Forces and potentials from energy bounds for ¹A₁′, ³A₂″ and ³E′ in H₆⁴⁺ (triangular prism, R = 3 bohr)

Two electrons move in the continuum around fixed nuclei: a right triangular prism with every edge R has H(1), H(2) and H(3) at its base, and H(4), H(5) and H(6) above them in that order, where R = 3. In atomic units Ĥ = h₁ + h₂ + 1/r₁₂, with h = −∇²/2 − 1/r_H(1) − 1/r_H(2) − 1/r_H(3) − 1/r_H(4) − 1/r_H(5) − 1/r_H(6). Energies omit the nuclear repulsion, 9·1/3 + 6·1/4.243 ≈ 4.414. The point group is D3h, with H(1) at (1.73, 0, −1.50) and the others placed by symmetry. In each of the sectors ¹A₁′ (totally symmetric), ³A₂″ (transforming like z) and ³E′ (transforming like x), the levels are E₀ ≤ E₁ ≤ …, with each multiplet counted once. What does an enclosure of E₀ prove about the exact state?

Bounds are rounded outwards (lower ones and ρ down, upper ones up), and the factor 2λ + 2c − s is rounded up. Relative widths come from the printed numbers.

Certified lower bounds on the levels of h include −2.2891 (1a₁′), −2.0190 (1a₂″), −1.9383 (1e′), −1.7020 (1e″), −1.4315 (2a₁′) and −1.3557 (2e′). Their sums bound the levels of Ĥ, as the repulsion is positive. Bazley's projection, 1/r₁₂ ≥ (Q r₁₂ Q)⁻¹ with Q spanned by the pairs of 26 orbitals, restores part of it:

sector | some low configurations without repulsion | Bazley's E₀ ≥ | Bazley's E₁ ≥
¹A₁′ | (1a₁′)² −4.5782, (1a₂″)² −4.0380, (1e′)² −3.8766 | −4.1782 | −3.6861
³A₂″ | 1a₁′ 1a₂″ −4.3081, 1e′ 1e″ −3.6403, 1a₂″ 2a₁′ −3.4505 | −4.0076 | −3.3540
³E′ | 1a₁′ 1e′ −4.2274, 1a₂″ 1e″ −3.7210, 1a₁′ 2e′ −3.6448 | −3.9187 | −3.4382

A normalized ψ of K correlated Gaussians has λ = ⟨Ĥ⟩ and r = (Ĥ − λ)ψ. Even with half its kinetic energy, h is certified to stay above −3.1. So with T the electrons' kinetic energy and any s > 0, Ĥ + c ≥ (T + s)/2 for c = 6.2 + s/2. Given ρ ≤ E₁ and μ ≥ ⟨r|(Ĥ + c)⁻¹|r⟩, the weighted Temple inequality bounds λ − E₀ by ε = μ(ρ + c)/(ρ − λ). Where Bazley's bound on E₀ is closer, ε is the distance to that. The part χ of ψ orthogonal to the exact state lies above ρ and has ⟨χ|Ĥ − E₀|χ⟩ ≤ ε, so ‖χ‖² ≤ b = ε/(ρ − λ) and ⟨χ|T|χ⟩ ≤ τ = 2ε + (2λ + 2c − s)b. By hydrogen's inequality ⟨χ|1/r|χ⟩ ≤ ‖χ‖‖∇χ‖, its 1/r₁₂ is at most √(bτ), and its Σ1/r over both electrons twice that. For an operator A ≥ 0, √⟨A⟩ obeys the triangle inequality, so the exact mean lies between the two values (√⟨ψ|A|ψ⟩ ± √⟨χ|A|χ⟩)², once the larger is divided by 1 − b. Each step is rounded outwards, with μ covering the rounding of λ, and each ± has one more unit in its last digit for the rounding of the root before it. Each Σ1/r is averaged over equivalent centres.

¹A₁′ has ρ = −3.687, s = 1 and c = 6.7. Some smaller bases give:

K | λ | μ | ε | b | τ | √(T in ψ) ± √τ | exact T
16 | −4.16961 | 0.00111 | 0.00693 | 0.0144 | 0.0725 | 0.869 ± 0.271 | [0.35, 1.32]
32 | −4.17001 | 0.000172 | 0.00108 | 0.00224 | 0.0113 | 0.870 ± 0.108 | [0.58, 0.96]
64 | −4.170067 | 2.07×10⁻⁵ | 0.000130 | 0.000270 | 0.00136 | 0.8699 ± 0.0370 | [0.69, 0.83]

At K = 128 (92 s), λ = −4.1700733 and μ = 3.42×10⁻⁶. Rounding up, ε = 0.0000214, b = 0.0000214/0.4830733 = 4.43×10⁻⁵, τ = 2·0.0000214 + 4.06·4.43×10⁻⁵ = 0.000223 and √(bτ) = 9.94×10⁻⁵.

A | mean in ψ | its root ± √(bound in χ) | exact mean | relative width
T | 0.75670 | 0.8699 ± 0.0151 | [0.730, 0.784] | 7.1%
1/r₁₂ | 0.361348 | 0.60112 ± 0.00998 | [0.349, 0.374] | 6.9%
Σ1/r_H(1) | 0.88135 | 0.9388 ± 0.0142 | [0.854, 0.909] | 6.2%

³A₂″ has ρ = −3.354, s = 1 and c = 6.7. Some smaller bases give:

K | λ | μ | ε | b | τ | √(T in ψ) ± √τ | exact T
16 | −4.00245 | 0.000749 | 0.00387 | 0.00597 | 0.0341 | 1.009 ± 0.186 | [0.67, 1.44]
32 | −4.002731 | 0.000113 | 0.000583 | 0.000899 | 0.00513 | 1.0087 ± 0.0718 | [0.87, 1.17]
64 | −4.0027716 | 1.53×10⁻⁵ | 0.0000790 | 0.000122 | 0.000695 | 1.0088 ± 0.0265 | [0.96, 1.08]

At K = 128 (92 s), λ = −4.0027763 and μ = 2.36×10⁻⁶. Rounding up, ε = 0.0000122, b = 0.0000122/0.6487763 = 1.89×10⁻⁵, τ = 2·0.0000122 + 4.40·1.89×10⁻⁵ = 0.000108 and √(bτ) = 4.52×10⁻⁵.

A | mean in ψ | its root ± √(bound in χ) | exact mean | relative width
T | 1.01765 | 1.0088 ± 0.0105 | [0.996, 1.039] | 4.2%
1/r₁₂ | 0.292627 | 0.54095 ± 0.00674 | [0.285, 0.300] | 5.1%
Σ1/r_H(1) | 0.885508 | 0.94101 ± 0.00952 | [0.867, 0.904] | 4.2%

³E′ has ρ = −3.439, s = 1 and c = 6.7. Some smaller bases give:

K | λ | μ | ε | b | τ | √(T in ψ) ± √τ | exact T
16 | −3.9118 | 0.00261 | 0.0069 | 0.0146 | 0.0807 | 1.027 ± 0.286 | [0.5, 1.8]
32 | −3.91279 | 0.000481 | 0.00332 | 0.00701 | 0.0388 | 1.027 ± 0.198 | [0.68, 1.52]
64 | −3.912969 | 7.25×10⁻⁵ | 0.000499 | 0.00106 | 0.00586 | 1.0273 ± 0.0767 | [0.90, 1.23]

At K = 128 (83 s), λ = −3.9129946 and μ = 1.19×10⁻⁵. Rounding up, ε = 0.0000819, b = 0.0000819/0.4739946 = 0.000173, τ = 2·0.0000819 + 4.58·0.000173 = 0.000957 and √(bτ) = 0.000407.

A | mean in ψ | its root ± √(bound in χ) | exact mean | relative width
T | 1.05546 | 1.0274 ± 0.0311 | [0.99, 1.13] | 13%
1/r₁₂ | 0.29983 | 0.5476 ± 0.0203 | [0.278, 0.323] | 15%
Σ1/r_H(1) | 0.87805 | 0.9370 ± 0.0287 | [0.82, 0.94] | 14%

The total energy E is E₀ ∈ [λ − ε, λ] plus the centres' own [4.4142, 4.4143]. The virial theorem gives the force on a uniform stretch, −R dE/dR = E + ⟨T⟩:

state | E | E + ⟨T⟩ | dE/dR | the frame tends to
¹A₁′ | [0.2441, 0.2443] | [0.9741, 1.0283] | [−0.343, −0.324] | expand
³A₂″ | [0.4114, 0.4116] | [1.4074, 1.4506] | [−0.484, −0.469] | expand
³E′ | [0.5011, 0.5014] | [1.4911, 1.6314] | [−0.544, −0.497] | expand

The exact means are ordered (with overlapping ones in braces) as follows.
T: ¹A₁′ < {³E′, ³A₂″}
1/r₁₂: {³E′, ³A₂″} < ¹A₁′
Σ1/r_H(1): {³E′, ¹A₁′, ³A₂″}